Sharing out the kinetic energy in H₁₂¹¹⁺ as a truncated tetrahedron

Nuclei 1–12 (charge 1) are 0.8 from the origin along the permutations of (3,1,1) with an even number of signs changed. They are held fixed. An electron in ℝ³, at distances r₁, …, r₁₂ from them, has H = −½Δ − 1/r₁ − … − 1/r₁₂ in atomic units. How well do fragments of fewer than 12 nuclei bound its ground energy E from below?

Bounds are rounded outwards (lower ones down, upper ones up). Gaps, and the percentages of them closed, come from the printed bounds.

The point group Td makes all 12 sites equivalent. The distances are
site | to 1–12
1 | 0.682 (×3), 1.18 (×4), 1.36 (×2), 1.53 (×2)

If H is an average of Hamiltonians with charges on fewer sites, E is at least the average of their ground energies, since H's ground state is a trial state for each of these fragments. If each fragment's weight is shared among its images under Td, it's enough to match the total charge 12 on {1–12}. Single atoms do best with charge 12 each, which gives E ≥ −72. For more sites, a search with linear programs picks weights, and charges in steps of 0.5. Beyond pairs it skips some sets of sites, favouring the most spread out. Pairs are certified in spheroidal coordinates, larger fragments by Birman–Schwinger.

With nearest-neighbour pairs:
−½Δ − 6/r₁ − 6/r₂ (sites 0.682 apart) ≥ −28.37, weight 1
Its images average to H, so E ≥ −28.37.

With all pairs:
−½Δ − 6/r₁ − 6/r₁₁ (sites 1.53 apart) ≥ −21.98, weight 1
Its images average to H, so E ≥ −21.98.

With triples:
−½Δ − 4/r₁ − 4/r₈ − 4/r₁₀ (sites 1.36, 1.36, 1.36 apart) ≥ −14.55, weight 1
Its images average to H, so E ≥ −14.55.

With quadruples:
−½Δ − 3/r₁ − 3/r₅ − 3/r₉ − 3/r₁₁ (sites 1.18, 1.18, 1.53, 1.53, 1.18, 1.18 apart) ≥ −12.98, weight 1
Its images average to H, so E ≥ −12.98.

All 12 nuclei together, with 18 Sturmian shells each, give −12.1361 ≤ E ≤ −12.1345 in 3.8 s. Gaps are measured from −12.1345.
fragments | site sets tried | lower | gap/(−E) | previous gap closed | added time
atoms | 1 | −72 | 493% | – | –
nearest-neighbour pairs | 1 | −28.37 | 134% | 73% | 0.1 s
all pairs | 4 | −21.98 | 81% | 39% | 0.4 s
triples | 4 | −14.55 | 20% | 75% | 6.3 s
quadruples | 4 | −12.98 | 7.0% | 65% | 20 s

By weight, the chosen pairs are 1.53 apart, against 1.14 over all 66 pairs. Searching again without one pair and its equivalents takes −21.98 to −22.48 for {1,11}. The pair bound lets each fragment choose its own state, with these uncertified moments:
state | ⟨−½Δ⟩ | ⟨1/r⟩ at 1–12
{1,11}, charges 6, 6 | 17.8 | 3.31
all 12 | 2.1 | 1.19
On average they pay 17.8 of kinetic energy for 39.8 of attraction, where the real state pays 2.1 for 14.2.

The nuclei repel by at least 63.35, so the −28.37 from nearest-neighbour pairs, unlike the atoms' bound, puts this geometry above −0.5, the energy of hydrogen and 11 distant bare nuclei.